A donor in a parabolic well and a perpendicular magnetic field

The confinement has ω_z = 0.5, and B = 0.5 lies along z. In effective atomic units and without spin, H = ½(p + A)² + 0.125z² − 1/r, with A = (−0.25y, 0.25x, 0). Enclose E, the lowest level with L_z = m = −2 and odd parity under z → −z, in the 3D continuum.

Bounds, including intermediate ones, are rounded outwards (lower ones down, upper ones up). Gaps and percentages come from the printed numbers.

In this sector H = H₀ − 1/r with H₀ = ½p² + 0.03125ρ² + 0.125z² − 0.5, where ρ² = x² + y². Its transverse frequency is 0.25. Its spectrum in the sector starts at E₀ = 3·0.25 + 1.5·0.5 − 0.5 = 1.

Dropping the harmonic terms leaves the Coulomb level n = 4, so E ≥ −1/32 − 0.5. By the diamagnetic inequality in the half-space z > 0, 0.205(p + A)² − 1/r ≥ −0.125/0.41. The rest of H is at least 0.7235, so E ≥ 0.4186. The tangent 0.03125ρ² ≥ 0.4841 − 1.875/ρ² turns |m| = 2 into 0.5 and n into 2.5, so dropping the well in z, E ≥ −0.0959. Giving 0.095p² to the attraction puts its level n = 4 at −0.03125/0.19. Then H₀ − 0.095p² starts at 1.5·√0.81 − 0.5 ≥ 0.8500. Together, E ≥ 0.6855. From above, the trial function r³ e^(−λr) with nℓ = 4f has ⟨H⟩ = 0.5λ² − 0.25λ − 0.5 + (45/32)/λ², and λ = 1.4 gives E ≤ 0.8475.

To prove E ≥ ε, show that H − ε has no negative eigenvalue. For a share t of the kinetic energy, write H − ε = [t(p² + λ²)/2 − 1/r] + W. The bracket is diagonal in the Sturmians, which are Coulomb functions with the common exponent λ and ⟨1/r⟩ = 1. Its entries are tλn − 1, with n = radial nodes + ℓ + 1, so only the first few are negative. If W ≥ 0, then W ≥ WP(PWP)⁻¹PW for any projector P (Aronszajn), and with P on a few Sturmians that leaves a finite matrix. For one function φ, with w = ⟨s, Wφ⟩ on each Sturmian s, the determinant changes sign, so that one negative eigenvalue is lifted, if ⟨φ, Wφ⟩ + Σw²/(tλn − 1) < 0. Sturmians left out of a table have w = 0.

Take t = 0.157, λ = 1.5 and ε = 0.7005. Then H₀ − 0.0785p² starts at 1.5·√0.843 − 0.5 ≥ 0.87722. That is at least ε + tλ²/2 = 0.877125, so W ≥ 0. For the single Sturmian φ with nℓ = 4f,
  Wφ = [5.058/r − 2.3255 + 0.03125ρ² + 0.125z²]φ.
The table has each operator's element between s and φ at λ = 1. By scaling, w is their sum with the weights −2.3255/1.5 ≈ −1.55033, 0.03125/1.5³ ≈ 0.00925926 and 0.125/1.5³ ≈ 0.0370370, plus 5.058 for s = φ.
s (nℓ) | overlap | ρ² | z² | w | tλn − 1 | w²/(tλn − 1)
4f | 4 | 60 | 30 | 0.5233 | −0.058 | −4.721
5f | −√2 | −45√2 | −45√2/2 | 0.4247 | 0.1775 | 1.016
6f | 0 | 30 | 15 | 0.8333 | 0.413 | 1.681
6h | 0 | −12√5 | 12√5 | 0.7454 | 0.413 | 1.345
7f | 0 | −√30 | −√30/2 | −0.1521 | 0.6485 | 0.03567
7h | 0 | 2√15 | −2√15 | −0.2152 | 0.6485 | 0.07141
The last column and ⟨φ, Wφ⟩ = 0.5233 add up to −0.049 < 0. That lifts the bracket's only negative entry, so E ≥ 0.7005.

Now P takes all Sturmians with n ≤ N. The upper bound is Rayleigh–Ritz's in the same shells, with its own λ, and both are checked in interval arithmetic.
N | functions | λ | t | lower | upper | gap/binding | seconds, given λ
4 | 1 | 1.5 | 0.157 | 0.700 | 0.85 | 0.51 | 0.01
5 | 2 | 2 | 0.1077 | 0.7015 | 0.794 | 0.31 | 0.01
6 | 4 | 1.6 | 0.1435 | 0.7045 | 0.726 | 0.073 | 0.01
8 | 9 | 1.6 | 0.1432 | 0.70515 | 0.7084 | 0.011 | 0.01
10 | 16 | 2 | 0.1063 | 0.705315 | 0.70570 | 0.0013 | 0.02
13 | 30 | 2.5 | 0.07573 | 0.705396 | 0.7054153 | 6.6e-5 | 0.02
17 | 56 | 2.5 | 0.07573 | 0.70540860 | 0.705409105 | 1.7e-6 | 0.02
23 | 110 | 3 | 0.055 | 0.70540907761 | 0.70540907775 | 4.8e-10 | 0.02
The binding energy obeys 0.29459092225 ≤ E₀ − E ≤ 0.29459092239, and relative gaps use its lower end. The earlier lower bounds fall short of the best upper one by 420% (free atom), 97.4% (diamagnetic inequality), 272% (tangent), 6.8% (shared kinetic energy) and 1.7% (one-function projection). For a host like InAs (mass 0.023, permittivity 15) the energy unit is 2.78 meV, so this level lies about 0.819 meV below E₀ at 0.276 T.

Keeping only the lowest angular momenta, at N = 13 and the same λ, with t searched afresh:
max ℓ | its weight in ψ at N = 23 (uncertified) | lower | upper
3 | 0.9180 | 0.7004 | 0.776
5 | 0.0772 | 0.70523 | 0.7123
7 | 0.0045 | 0.705389 | 0.70592
9 | 2.2e-4 | 0.705394 | 0.705443

The best Ritz function's moments (uncertified), with the first trial's in brackets, are ⟨1/r⟩ ≈ 0.305 (0.350), ⟨ρ²⟩ ≈ 10.3 (7.65) and ⟨z²⟩ ≈ 2.85 (3.83).

Varying a factor on the confining frequencies:
factor | E₀ | binding at least | at most
0.3 | 0.475 | 0.24441 | 0.24443
0.7 | 0.775 | 0.28086 | 0.28089
1 | 1 | 0.29459 | 0.29460
1.4 | 1.3 | 0.30618 | 0.30619

The sector's lowest level of H + gρ² is concave in g, and its slope is the mean ⟨ρ²⟩. So the chords between lower bounds at ±g and E ≤ 0.70540907775 enclose that mean.
g | lower at g | lower at −g | mean ≥ | ≤
0.009 | 0.79304161893 | 0.60575886362 | 9.7 | 11.1
0.0009 | 0.71463416143 | 0.69606657462 | 10.25 | 10.39
0.00009 | 0.70633679232 | 0.70448018898 | 10.307 | 10.321
The magnetic moment is −dE/dB = 1 − 0.125⟨ρ²⟩, so it lies between −0.2902 and −0.2883.